How much do the electrons of Te¹³⁺ repel?

Te¹³⁺ (yttrium-like tellurium) has 39 electrons and a fixed nucleus, with H = Σᵢ(−½∇ᵢ² − 52/rᵢ) + W (continuum, nonrelativistic, atomic units), where W sums 1/rᵢⱼ over 741 pairs. Bound ⟨W⟩ and ⟨Σ1/rᵢ⟩ in an exact ground state, of energy E.

Bounds are rounded outwards (lower ones down, upper ones up). The gap and percentages come from the printed numbers.

The Hartree–Fock determinant [Kr] 4d³ ⁴F gives E ≤ −6553. So for any number t, a lower bound L on H + tW gives, in the ground state, t⟨W⟩ ≥ L − E ≥ L + 6553. Smearing the 39 electrons to Gaussians of width s lowers their repulsion, and their difference from a screening charge (charges q shaped like exp(−r²/a²)) has a positive Coulomb energy. Dropping that square gives Onsager's inequality W ≥ Σᵢu(rᵢ) − D, with u(r) = maxₛ[Σq erf(r/√(a² + s²))/r − 1/(√(2π)s)] and D = ΣΣqq′/√(π(a² + a′²)). That leaves independent electrons, whose lowest levels we add up. At t = 0, (q, a) = (1.7, 0.029), (6.2, 0.084), (17.1, 0.24), (13.8, 0.64) gives D ≤ 2147.55 (the unrounded sum of self-energies near 39.8, 183, 486, 119 and cross terms near 134, 136, 41.3, 470, 150, 390). At a few radii, with one term for each Gaussian and the smeared electron's self-energy last, adding the terms as rounded:

r | best s | u(r) | screened charge 52 − ru
0.02 | 0.021 | 48 + 79 + 80 + 24 − 19 = 212 | 47.8
0.05 | 0.030 | 30.9 + 70.9 + 78.7 + 24.3 − 13.3 = 191.5 | 42.4
0.1 | 0.045 | 16.9 + 53.5 + 74.8 + 24.1 − 8.9 = 160.4 | 36.0
0.2 | 0.076 | 8.5 + 30.6 + 63.2 + 23.4 − 5.2 = 120.5 | 27.9
0.5 | 0.17 | 3.40 + 12.40 + 33.65 + 19.72 − 2.35 = 66.82 | 18.6
1 | 0.37 | 1.70 + 6.20 + 17.08 + 13.03 − 1.08 = 36.93 | 15.1
2 | 0.86 | 0.85 + 3.10 + 8.54 + 6.84 − 0.46 = 18.87 | 14.3

Lower bounds on the filled levels of −½∇² − 52/r + u are 1s² −1145.69, 2s² −184.34, 2p⁶ −174.88, 3s² −46.37, 3p⁶ −42.24, 3d¹⁰ −34.39, 4s² −16.22, 4p⁶ −14.65, 4d³ −11.85, so E ≥ −4555.31 − 2147.55 ≥ −6703. That gap, 150 or 2.3% of the upper bound's size, gets divided by t, so t can't be small, while a large t distorts the atom.

The ground state's kinetic energy is |E| (virial theorem), so rescaling it gives the sharper 2|E| − t⟨W⟩ ≤ 2√(|E||L|). As |E| − √(|E||L|) grows with |E| here, 6553 may stand for |E|. The table shows both versions.

t | L | ⟨W⟩, plain | ⟨W⟩, rescaled
−1 | −9042 | ≤ 2489 | ≤ 2290
−0.95 | −8908 | ≤ 2479 | ≤ 2290
−0.7 | −8263 | ≤ 2443 | ≤ 2302
−0.5 | −7780 | ≤ 2454 | ≤ 2349
−0.3 | −7326 | ≤ 2577 | ≤ 2505
−0.15 | −7006 | ≤ 3020 | ≤ 2970
0.1 | −6512 | ≥ 410 | ≥ 410
0.2 | −6329 | ≥ 1120 | ≥ 1129
0.3 | −6156 | ≥ 1323 | ≥ 1344
0.5 | −5843 | ≥ 1420 | ≥ 1460
0.7 | −5583 | ≥ 1385 | ≥ 1441
1 | −5277 | ≥ 1276 | ≥ 1345

At t = −1, the repulsion is gone, and L = −52²(2/2 + 8/8 + 18/18 + 11/32). Hence ⟨W⟩ ≤ 2(6553 − √(6553 × 9042))/(−1) ≤ 2290.

At t = 0.5, with u and D multiplied by 1.5, (q, a) = (2, 0.031), (6.8, 0.097), (17.8, 0.31), (9.8, 1.2) gives 1.5D ≤ 2431.71 (the unrounded sum of self-energies near 77.2, 285, 612, 47.9 and cross terms near 226, 193, 27.6, 631, 93.7, 238) and, per electron, the lower bounds 1s² −1082.54, 2s² −141.15, 2p⁶ −128.76, 3s² −19.40, 3p⁶ −14.78, 3d¹⁰ −6.18, 4s² −0.99, 9 at the edge of the continuum −0.01, so H + tW ≥ −3411.29 − 2431.71 ≥ −5843. Hence ⟨W⟩ ≥ 2(6553 − √(6553 × 5843))/0.5 ≥ 1460.

So 1460 ≤ ⟨W⟩ ≤ 2290, around the determinant's 2056. The width is 40% of that value and 5.5 times the energy gap, and rescaling removed 19% of the plain interval. The virial theorem also gives 52⟨Σ1/rᵢ⟩ = ⟨W⟩ + 2|E|, so ⟨Σ1/rᵢ⟩ is between (1460 + 13106)/52 ≥ 280 and (2290 + 13406)/52 ≤ 302. The determinant has 2 × 51.5 + 2 × 11.8 + 6 × 11.8 + 2 × 4.3 + 6 × 4.2 + 10 × 4.1 + 2 × 1.8 + 6 × 1.8 + 3 × 1.6 ≈ 291, subshell by subshell. The ratio of repulsion to nuclear attraction, ⟨W⟩/(⟨W⟩ + 2|E|), lies between 0.098 and 0.149.